The bottom of a frustrated band on an infinite decorated chain of three sites per cell

The operator cᵢ† puts a particle on site i. H is the sum of h over all shifts of the site numbers by multiples of 3. Enclose the lowest one-particle energy E₀ for
  (a) h = (−c₁†c₃ − c₁†c₄ − c₂†c₃ + c₃†c₄ + c₃†c₆ + h.c.) + 2c₁†c₁ + 2c₂†c₂ + 2c₃†c₃
  (b) h = (c₁†c₃ − c₁†c₄ − c₂†c₃ − c₃†c₄ − c₃†c₆ + h.c.)
  (c) h = (c₁†c₃ − c₁†c₄ − 2c₂†c₃ − c₃†c₄ − c₃†c₆ + h.c.) + c₂†c₂
  (d) h = (c₁†c₃ − c₁†c₄ + c₂†c₃ + c₃†c₄ + c₃†c₆ + h.c.)

Bounds are rounded outwards (lower ones down, upper ones up). Percentages come from the rounded numbers as printed.

(a) For amplitudes that gain a phase z = exp(ik) per cell, H becomes
  [2 − z − z⁻¹, 0, −1 + z⁻¹]
  [0, 2, −1]
  [−1 + z, −1, 2 + z + z⁻¹]
Making every hopping negative can only lower E₀, as replacing ψ by |ψ| shows. The least ratio Hψ/ψ of any positive ψ is then a lower bound (Barta). With all hoppings negative and z = 1, (4, 1, 4) goes to (−8, −2, −9), so E₀ ≥ −9/4 = −2.25.

With the true signs, and x = cos k in [−1, 1], the leading minors of H + 1.2 are
  −2x + 3.2 ≥ 1.2, least at x = 1
  −6.4x + 10.24 ≥ 3.84, least at x = 1
  −12.8x² + 8.4x + 23.168 ≥ 1.968, least at x = −1
The last is never negative and the others are positive, so by Sylvester's criterion E₀ ≥ −1.2. But det(H + 1.1) = −12.4x² + 8.2x + 20.491 is −0.109 at x = −1, so a level lies below −1.1.

Hence −1.2 ≤ E₀ ≤ −1.1, a gap of 3.2% of the upper bound's depth below the spectrum's mean (at 2). Numerically (uncertified) E₀ ≈ −1.1055, so the lower bound has 95% of the slack.

(b) Now H(z) is
  [−z − z⁻¹, 0, 1 − z⁻¹]
  [0, 0, −1]
  [1 − z, −1, −z − z⁻¹]
With all hoppings negative and z = 1, (4, 1, 4) goes to (−16, −4, −17), so E₀ ≥ −17/4 = −4.25.

With the true signs, the leading minors of H + 2.5 are
  −2x + 2.5 ≥ 0.5, least at x = 1
  −5x + 6.25 ≥ 1.25, least at x = 1
  10x² − 18x + 8.125 ≥ 0.025, least at x = 0.9
So E₀ ≥ −2.5. But det(H + 2.4) = 9.6x² − 16.24x + 6.624 is −0.224 at x = 0.8, so a level lies below −2.4.

Hence −2.5 ≤ E₀ ≤ −2.4, a gap of 4.2% of the upper bound's depth below the spectrum's mean (at 0). Numerically E₀ ≈ −2.4910, so the upper bound has 91% of the slack.

(c) Now H(z) is
  [−z − z⁻¹, 0, 1 − z⁻¹]
  [0, 1, −2]
  [1 − z, −2, −z − z⁻¹]
With all hoppings negative and z = 1, (4, 2, 5) goes to (−18, −8, −22), so E₀ ≥ −9/2 = −4.5.

With the true signs, the leading minors of H + 3 are
  −2x + 3 ≥ 1, least at x = 1
  −8x + 12 ≥ 4, least at x = 1
  16x² − 32x + 16 ≥ 0, least at x = 1
So E₀ ≥ −3. The determinant reaches 0. The bounds meet, so E₀ = −3.

(d) Now H(z) is
  [−z − z⁻¹, 0, 1 + z⁻¹]
  [0, 0, 1]
  [1 + z, 1, z + z⁻¹]
With all hoppings negative and z = 1, (4, 1, 4) goes to (−16, −4, −17), so E₀ ≥ −17/4 = −4.25.

With the true signs, the leading minors of H + 2.9 are
  −2x + 2.9 ≥ 0.9, least at x = 1
  −5.8x + 8.41 ≥ 2.61, least at x = 1
  −11.6x² − 3.8x + 15.689 ≥ 0.289, least at x = 1
So E₀ ≥ −2.9. But det(H + 2.8) = −11.2x² − 3.6x + 13.552 is −1.248 at x = 1, so a level lies below −2.8.

Hence −2.9 ≤ E₀ ≤ −2.8, a gap of 3.6% of the upper bound's depth below the spectrum's mean (at 0). Numerically E₀ ≈ −2.8820, so the upper bound has 82% of the slack.